Stacking of close-packed layers, with J₁, J₂, J₃, J₄ and K

An infinite stack of close-packed layers has each layer in position A, B or C, unlike the one below. Let σᵢ = +1 if the step to layer i is A→B, B→C or C→A, and −1 otherwise. The energy is the sum over i of w = −J₁σᵢ₋₁σᵢ − J₂σᵢ₋₂σᵢ − J₃σᵢ₋₃σᵢ − J₄σᵢ₋₄σᵢ − Kσᵢ₋₄σᵢ₋₃σᵢ₋₁σᵢ. Bound the least energy per layer, E₀, over all sequences, for (J₁, J₂, J₃, J₄, K) = (−1, 6, −4, −2, −7), (−4, −5, 4, −3, −1) and (1, −4, −3, −1, −1).

Call a layer h if its two neighbours have the same position, and c otherwise. Then σ changes sign exactly at the h layers, so the letters fix every term. A sequence is a walk v → v′ on 8 states, the last three symbols, and w(x) is the cost of appending x. For any function u, u(v′) − u(v) telescopes, so E₀ ≥ min [w + u(v′) − u(v)] over all steps. Any cycle's mean cost is an upper bound, and the best u reaches the minimum mean cycle.

For (−1, 6, −4, −2, −7), no step is cheaper than appending h to chh, so E₀ ≥ −1 − 6 − 4 − 2 − 7 = −20. Let fₖ(v) = min [w + fₖ₋₁(v′)], with f₀ = 0, be the least cost of k steps from v.

v | w(c) | w(h) | f₁ | f₂ | f₃ | f₄ | f₅
ccc | 8 | −8 | −8 | −16 | −36 | −38 | −48
cch | 8 | −8 | −8 | −28 | −30 | −40 | −50
chc | −4 | 4 | −4 | −14 | −22 | −30 | −50
chh | 20 | −20 | −20 | −22 | −32 | −42 | −50
hcc | −10 | 10 | −10 | −18 | −26 | −46 | −48
hch | −2 | 2 | −2 | −18 | −20 | −30 | −40
hhc | −14 | 14 | −14 | −24 | −32 | −40 | −60
hhh | 2 | −2 | −2 | −12 | −22 | −30 | −38

Cutting the walk into free pieces of k steps gives E₀ ≥ min fₖ/k = −20, −14, −12, −23/2, −12. Karp's algorithm finds the cycle (ccchhh) = 12H, which gives E₀ ≤ −29/3, leaving gaps of 48%, 20%, 11%, 8.5%, 11%. Gaps are relative to the full range of the energy per layer, from the minimum to the maximum mean cycle, 65/3. Take u = min [fₖ + (29/3)k] over k = 0 to 5. Then no excess Δ = w + u(v′) − u(v) + 29/3 is negative:

v | u | Δ(c) | Δ(h)
ccc | −7 | 53/3 | 0
cch | −26/3 | 74/3 | 0
chc | −5/3 | 0 | 46/3
chh | −31/3 | 85/3 | 0
hcc | −22/3 | 0 | 55/3
hch | 0 | 6 | 4/3
hhc | −35/3 | 0 | 106/3
hhh | 0 | 0 | 23/3

Δ vanishes along hhh → hhc → hcc → ccc → cch → chh → hhh, which repeats (ccchhh), the polytype 12H with layers ABCABABACBAB, so E₀ = (J₄ + 3K − J₂)/3 = −29/3. No other cycle ties. A cheapest fault, …(ccchhh) h (ccchhh)…, pays 23/3 on hhh → hhh. Now vary J₃ alone. As E₀ is concave, certificates at the crossings and limits (not shown) prove the whole table.

a ground state | E₀ | range
(h) = 2H | 2 + J₃ | J₃ ≤ −35/3
(ccchhh) = 12H | −29/3 | −35/3 ≤ J₃ ≤ 41/3
(c) = 3C | 4 − J₃ | J₃ ≥ 41/3

For (−4, −5, 4, −3, −1), no step is cheaper than appending h to hhc, so E₀ ≥ −4 − 5 − 4 − 3 + 1 = −15.

v | w(c) | w(h) | f₁ | f₂ | f₃ | f₄
ccc | 9 | −9 | −9 | −10 | −19 | −26
cch | 1 | −1 | −1 | −10 | −17 | −24
chc | 11 | −11 | −11 | −16 | −17 | −32
chh | −1 | 1 | −1 | −16 | −23 | −28
hcc | 1 | −1 | −1 | −8 | −11 | −18
hch | 5 | −5 | −5 | −6 | −21 | −28
hhc | 15 | −15 | −15 | −20 | −21 | −36
hhh | −9 | 9 | −9 | −24 | −29 | −30

So E₀ ≥ min fₖ/k = −15, −12, −29/3, −9. Karp's algorithm finds the cycle (chh) = 9R, which gives E₀ ≤ −7, leaving gaps of 50%, 31%, 17%, 13%. Gaps are relative to the full range, 16. Take u = min [fₖ + 7k] over k = 0 to 4. Then no excess Δ = w + u(v′) − u(v) + 7 is negative:

v | u | Δ(c) | Δ(h)
ccc | −2 | 16 | 0
cch | 0 | 4 | 4
chc | −4 | 22 | 0
chh | −2 | 0 | 0
hcc | 0 | 6 | 6
hch | 0 | 8 | 0
hhc | −8 | 30 | 0
hhh | −10 | 0 | 16

Δ vanishes along chh → hhc → hch → chh, which repeats (chh), the polytype 9R with layers ABCBCACAB, so E₀ = (J₁ + J₂ − 3J₃ + J₄ − 3K)/3 = −7. Other cycles, such as (chhh) = 8H, have no excess either. In all, 5 steps on 4 states lie on such cycles. The largest eigenvalue of their adjacency matrix is the root 1.2207 of x⁴ − x − 1, whose logarithm, 0.199, is the residual entropy per layer. Now vary J₂ alone.

a ground state | E₀ | range
(ch) = 4H | 2 + J₂ | J₂ ≤ −11
(chh) = 9R | (J₂ − 16)/3 | −11 ≤ J₂ ≤ −5
(chhh) = 8H | −7 | −5 ≤ J₂ ≤ 11
(c) = 3C | 4 − J₂ | J₂ ≥ 11

For (1, −4, −3, −1, −1), no step is cheaper than appending h to ccc, so E₀ ≥ 1 − 4 − 3 − 1 − 1 = −8.

v | w(c) | w(h) | f₁ | f₂ | f₃ | f₄
ccc | 8 | −8 | −8 | −16 | −16 | −24
cch | −8 | 8 | −8 | −8 | −16 | −20
chc | 0 | 0 | 0 | −8 | −12 | −16
chh | 0 | 0 | 0 | −4 | −8 | −12
hcc | 4 | −4 | −4 | −12 | −12 | −20
hch | −8 | 8 | −8 | −8 | −16 | −20
hhc | 0 | 0 | 0 | −8 | −12 | −16
hhh | −4 | 4 | −4 | −4 | −12 | −16

So E₀ ≥ min fₖ/k = −8, −8, −16/3, −6. Karp's algorithm finds the cycle (ch) = 4H, which gives E₀ ≤ −4, leaving gaps of 33%, 33%, 11%, 17%. Gaps are relative to the full range, 12. Take u = min [fₖ + 4k] over k = 0 to 4. Then no excess Δ = w + u(v′) − u(v) + 4 is negative:

v | u | Δ(c) | Δ(h)
ccc | −8 | 12 | 0
cch | −4 | 0 | 16
chc | 0 | 0 | 0
chh | 0 | 4 | 4
hcc | −4 | 4 | 0
hch | −4 | 0 | 16
hhc | 0 | 0 | 0
hhh | 0 | 0 | 8

Δ vanishes along hch → chc → hch, which repeats (ch), the polytype 4H with layers ABCB, so E₀ = J₂ − J₄ + K = −4. Other cycles, such as (cch) = 6H, have no excess either. In all, 5 steps on 4 states lie on such cycles. The largest eigenvalue of their adjacency matrix is the root 1.3247 of x³ − x − 1, whose logarithm, 0.281, is the residual entropy per layer. Now vary J₂ alone.

a ground state | E₀ | range
(ch) = 4H | J₂ | J₂ ≤ −4
(cch) = 6H | (J₂ − 8)/3 | −4 ≤ J₂ ≤ −1
(ccch) = 8H | −3 | −1 ≤ J₂ ≤ 3
(h) = 2H | −J₂ | J₂ ≥ 3